Ground-space overlaps and the gap of a 5-state chain with a matrix-product ground state

On an infinite chain with the states |0⟩, |1⟩, |2⟩, |3⟩, |4⟩, Ω has amplitudes ⋯A(s₁)A(s₂)⋯, where
A(0) = [[0,3,0], [0,0,3], [1,0,0]]
A(1) = [[1,0,0], [0,2,0], [0,0,1]]
A(2) = [[0,1,0], [0,0,−1], [−1,0,0]]
A(3) = [[0,0,2], [1,0,0], [0,3,0]]
A(4) = [[0,0,1], [1,0,0], [0,−2,0]]
In H = Σhᵢ, each h projects 2 adjacent sites on the kernel of their density matrix in Ω. Bound the bulk gap Δ.

All bounds are rounded outwards (lower ones down, upper ones up). Percentages come from the printed bounds.

The entries of A(s₁)A(s₂) give the 2-site states that occur in Ω:
(1,1): 3|03⟩ + 3|04⟩ + |11⟩ + |23⟩ + |24⟩ + 2|30⟩ − 2|32⟩ + |40⟩ − |42⟩
(1,2): 6|01⟩ + 3|10⟩ + |12⟩ + 2|21⟩ + 6|33⟩ − 4|34⟩ + 3|43⟩ − 2|44⟩
(1,3): 9|00⟩ − 3|02⟩ + 2|13⟩ + |14⟩ + 3|20⟩ − |22⟩ + 2|31⟩ + |41⟩
(2,1): 3|00⟩ − 3|02⟩ + 2|13⟩ + 2|14⟩ − |20⟩ + |22⟩ + |31⟩ + |41⟩
(2,2): 9|03⟩ − 6|04⟩ + 4|11⟩ − 3|23⟩ + 2|24⟩ + 3|30⟩ + |32⟩ + 3|40⟩ + |42⟩
(2,3): 3|01⟩ + 6|10⟩ − 2|12⟩ − |21⟩ + 2|33⟩ + |34⟩ + 2|43⟩ + |44⟩
(3,1): |01⟩ + |10⟩ − |12⟩ − |21⟩ + 3|33⟩ + 3|34⟩ − 2|43⟩ − 2|44⟩
(3,2): 3|00⟩ + |02⟩ + 3|13⟩ − 2|14⟩ − 3|20⟩ − |22⟩ + 6|31⟩ − 4|41⟩
(3,3): 2|03⟩ + |04⟩ + |11⟩ − 2|23⟩ − |24⟩ + 9|30⟩ − 3|32⟩ − 6|40⟩ + 2|42⟩
They span 9 of 25 dimensions. Products of length 2 span all 3×3 matrices and 3 sites have exactly 9 zero-energy states. So on any longer stretch those differ only by their end indices, and Ω is the infinite chain's only one.

Lower bounds. Let εₘ be the least nonzero level of m consecutive terms with open ends. Terms more than 1 apart commute, so their products are ≥ 0, and ‖h‖ ≤ 1. Squaring the block and adding its translates, as Knabe did, then gives Δ ≥ (mεₘ − 1)/(m − 1), which no length below makes positive. A semidefinite program also finds a γ for which H² − γH splits into positive m-term pieces and positive distant products, so Δ ≥ γ.
m | largest matrix | εₘ ≥ | unknowns in the program | γ | seconds
2 | 42 | 0.1027 | 51 | fails (≈ −0.43) | 0.07
3 | 209 | 0.0711 | 2301 | 0.0159 | 8

The transfer map E(X) = ΣA(s)XA(s)ᵀ is [[1,10,5], [2,4,10], [2,13,1]] on X₁₁,X₂₂,X₃₃ and [[2,8,3], [1,2,4], [2,4,1]] on X₁₂,X₂₃,X₃₁ (likewise transposed). From (x + 9)(x + 1)(x − 16)(x³ − 5x² − 22x − 28)² = 0 its top eigenvalue is λ = 16, with left eigenvector L = diag(10, 43, 32) and right R = diag(1, 1, 1). The next in modulus is −9, so the correlation length is 1.74.

Inner products of n-site ground states are entries of Eⁿ, here block by block:
E²: [[31,115,110], [30,166,60], [30,85,141]]; [[18,44,41], [12,28,15], [10,28,23]]
E³: [[481,2200,1415], [482,1744,1870], [482,2473,1141]]; [[162,396,271], [82,212,163], [94,228,165]]
They fix δ = ‖G_XY G_YZ − G_XYZ‖, where G projects on the zero-energy states of adjacent stretches X, Y, Z. Following Fannes, Nachtergaele and Werner, cover the chain by blocks XY of m terms, s = |X| = |Z| sites apart. Each is at least εₘ(1 − G), and those projectors add up to an operator with gap at least 1 − 2δ. Averaging over the s placements gives Δ ≥ (s/m)εₘ(1 − 2δ):
2+1+2 sites: δ ≤ 0.849, no bound
2+2+2 sites: δ ≤ 0.496, Δ ≥ (2/3)·0.0711·0.008 ≥ 0.000379
Nachtergaele's martingale method instead sorts an excitation by the leftmost site Z at which it leaves the ground space. If YZ has n sites and m terms, X is infinite and δ√n < 1, then Δ ≥ εₘ(1 − δ√n)²/m:
∞+2+1 sites: δ ≤ 0.474, δ√3 ≤ 0.821, Δ ≥ 0.1027·0.179²/2 ≥ 0.00164
∞+3+1 sites: δ ≤ 0.22, δ√4 ≤ 0.44, Δ ≥ 0.0711·0.56²/3 ≥ 0.00743

One site has density matrix [[509,0,−131,0,0], [0,214,0,0,0], [−131,0,85,0,0], [0,0,0,371,−129], [0,0,0,−129,181]]/1360. A single mode Σₓe^(ikx)(Oₓ − ⟨O⟩)Ω is orthogonal to Ω, so Δ is at most its energy f/S, where f and S are the Fourier sums over all x of ⟨O₀†HOₓ⟩ and of the connected Cₓ = ⟨O₀†Oₓ⟩. Cₓ and S come from unrounded values. The 9 best distinct bounds from the |s⟩⟨t|, with k the best multiple of π/2 or π/3 for each O:
O | ⟨O⟩ | C₀, C₁, C₂ | f | k | S | Δ ≤
|0⟩⟨0| | 0.374 | 0.234, −0.0718, 0.0372 | 0.2323 − 0.04557 cos k | π | 0.5469 | 0.509
|0⟩⟨1| | 0 | 107/680, 29/640, 0.0175 | 0.09268 + 0.001365 cos k | 0 | 0.3245 | 0.290
|0⟩⟨2| | −0.0963 | 0.0532, −0.0119, 0.00488 | 0.0439 − 0.00329 cos k | π | 0.0988 | 0.478
|0⟩⟨3| | 0 | 371/1360, 0.0826, 0.0298 | 0.2138 + 0.02914 cos k | 0 | 0.5704 | 0.426
|0⟩⟨4| | 0 | 181/1360, −117/2720, 0.000580 | 0.1001 − 0.04236 cos k | π | 0.2203 | 0.647
|3⟩⟨0| | 0 | 509/1360, 0.0826, 0.0298 | 0.3697 − 0.003556 cos k | 0 | 0.6719 | 0.545
|3⟩⟨1| | 0 | 107/680, 0.0323, 0.0212 | 0.145 − 0.00190 cos k | 0 | 753/2465 | 0.469
|3⟩⟨4| | −0.0949 | 0.124, −0.0194, 0.0181 | 0.1180 + 0.01415 cos k | π | 0.2477 | 0.420
|4⟩⟨3| | −0.0949 | 0.264, −0.0194, 0.0181 | 0.2856 + 0.008659 cos k | π | 0.3874 | 0.715
Optimizing a plane wave of one tensor that replaces the A's on 1, 2, 3 sites (36, 180, 900 parameters, 9 s) gives Δ ≤ 0.0471, 0.0409, 0.0404 at k = 0.

So 0.0159 ≤ Δ ≤ 0.0404, a width of 61% of the upper bound. Overlapping blocks reach 0.94% of the upper bound, and the martingale method 18%.